The 0–0 Franck–Condon factor for ¹²¹Sb¹⁶O⁻ → ¹²¹Sb¹⁶O

In the photodetachment of ¹²¹Sb¹⁶O⁻, each electronic state has a vibrational Hamiltonian H = −B d²/dρ² + V on ρ = r/rₑ > 0, where r is the bond length and z = 1 − 1/ρ. In cm⁻¹, for the reduced mass 14.126 u, without rotation or electron spin:

¹²¹Sb¹⁶O⁻ (³Σ⁻): rₑ = 1.89 Å, B = 0.3341, V = 391000z² − 495000z³ − 215000z⁴ − 658000z⁵ + 14000000z⁶, fitted to B3LYP/def2-TZVPPD energies from 1.69 to 2.21 Å.
¹²¹Sb¹⁶O (²Π): rₑ = 1.82 Å, B = 0.3603, V = 510000z² − 590000z³ − 360000z⁴ − 750000z⁵ + 18000000z⁶, fitted to B3LYP/def2-TZVPP energies from 1.63 to 2.11 Å.

Outside those ranges each V is only made to keep a single well. These rounded numbers define the problem. Use energy bounds to enclose q, the squared overlap in r of the two exact ground states. All claims are about this model, not about experiment.

Bounds, including any figure marked "at least", are rounded outwards (lower ones down, upper ones up), with Eckart's ε − L and α rounded up, and β − L down. Percentages, ratios and ⟨V⟩ (as ε less the kinetic energy) come from the printed numbers, but ε − L for several functions does not.

If a trial state has energy ε, and L ≤ E₀ and ε < β ≤ E₁, then Eckart's inequality limits its angle α from the ground state: sin²α ≤ (ε − L)/(β − L), in radians. A better L is Temple's, ε − σ²/(β − ε), where σ² is the energy variance. Kratzer's potential D(z − η)² supplies a first L, and β, through its levels D(1 − η)²(1 − g/n²), with g = D/B and n = v + ½ + √(g + ¼).

For ¹²¹Sb¹⁶O⁻, V ≥ 297680(z − 0.0003)² − 0.12 (g = 890990) gives L = 314.8, and V ≥ 299000(z − 0.0008)² − 2 gives β = 942.5. The state ρ^1080.95 exp(−1079ρ) has kinetic energy 0.3341·1079²/2160.9 = 180.005 and ⟨V⟩ ≈ 180.629, so ε ≤ 360.634. Then sin²α ≤ 45.9/627.7, and α ≤ 0.274. Its energy variance is 147.4, so Temple's bound is L = 360.380, which gives sin²α ≤ 0.254/582.1 and α ≤ 0.0209. On a grid, uncertified, α = 0.0057.

For ¹²¹Sb¹⁶O, V ≥ 397300(z − 0.00024)² − 0.11 (g = 1102700) gives L = 377.8, and V ≥ 399000(z − 0.0008)² − 2 gives β = 1131.3. The state ρ^1188.87 exp(−1187ρ) has kinetic energy 0.3603·1187²/2376.74 = 213.592 and ⟨V⟩ ≈ 214.241, so ε ≤ 427.833. Then sin²α ≤ 50.1/753.5, and α ≤ 0.261. Its energy variance is 157.0, so Temple's bound is L = 427.609, which gives sin²α ≤ 0.224/703.6 and α ≤ 0.0179. On a grid, uncertified, α = 0.0049.

In r the trial states decay as exp(−570.89947r) and exp(−652.19780r), and peak at 1.8934 and 1.8229 Å. With I(n, k) = Γ(n)/kⁿ their overlap is

I(2270.82, 1223.09727)/√(I(2162.9, 1141.79894)·I(2378.74, 1304.3956)) ≈ 0.66395 ≈ cos 0.84471.

Angles between states obey the triangle inequality, so with Temple's bounds the exact states are 0.84471 ± 0.0388 apart, and 0.402 ≤ q ≤ 0.480. The table's later rows mix in neighbouring powers of ρ, equally on both sides, and θ is the angle between the two trial states.

functions | L from | ε − L of ¹²¹Sb¹⁶O⁻ | α of ¹²¹Sb¹⁶O⁻ | ε − L of ¹²¹Sb¹⁶O | α of ¹²¹Sb¹⁶O | θ | q | width/0.441539 | time
1 | Kratzer | 45.9 | 0.274 | 50.1 | 0.261 | 0.8447 | [0.03, 0.91] | 199% | –
1 | Temple | 0.254 | 0.0209 | 0.224 | 0.0179 | 0.84471 | [0.402, 0.480] | 18% | 5 ms
3 | Temple | 0.254 | 0.0209 | 0.224 | 0.0179 | 0.84471 | [0.402, 0.480] | 18% | 9 ms
5 | Temple | 0.000125 | 0.000464 | 8.15×10⁻⁵ | 0.000341 | 0.8440128 | [0.4407, 0.4424] | 0.39% | 10 ms
7 | Temple | 1.97×10⁻⁶ | 5.82×10⁻⁵ | 1.42×10⁻⁶ | 4.50×10⁻⁵ | 0.8440089 | [0.44142, 0.44163] | 0.048% | 20 ms
9 | Temple | 4.99×10⁻⁸ | 9.27×10⁻⁶ | 2.33×10⁻⁸ | 5.76×10⁻⁶ | 0.84400870 | [0.441508, 0.441539] | 0.0070% | 30 ms

Three functions gain almost nothing over one. From 1 to 9 functions the sum of Temple's two gaps shrinks 6500000-fold, but that of the angles, which go as their square roots, only 2600-fold. In the last row ¹²¹Sb¹⁶O⁻ contributes 62% of the total. Harmonic states exp(−a(r − rₑ)²/2), with a₁ = 302.849 and a₂ = 359.178 Å⁻² and centres 0.07 Å apart, would give q = [2√(a₁a₂)/(a₁ + a₂)]·exp(−0.07²a₁a₂/(a₁ + a₂)) ≈ 0.44542, too high by at least 0.0038. In the Franck–Condon approximation, at least 55.8% of the transitions leave ¹²¹Sb¹⁶O vibrationally excited. The nine functions put the zero-point energies in [360.56526, 360.56527] and [427.77098, 427.77099], so it changes by an amount in [67.20571, 67.20573] cm⁻¹.

Gaps and ratios use the printed bounds unless stated. Intermediate decimals and uncertified values are each rounded from full precision.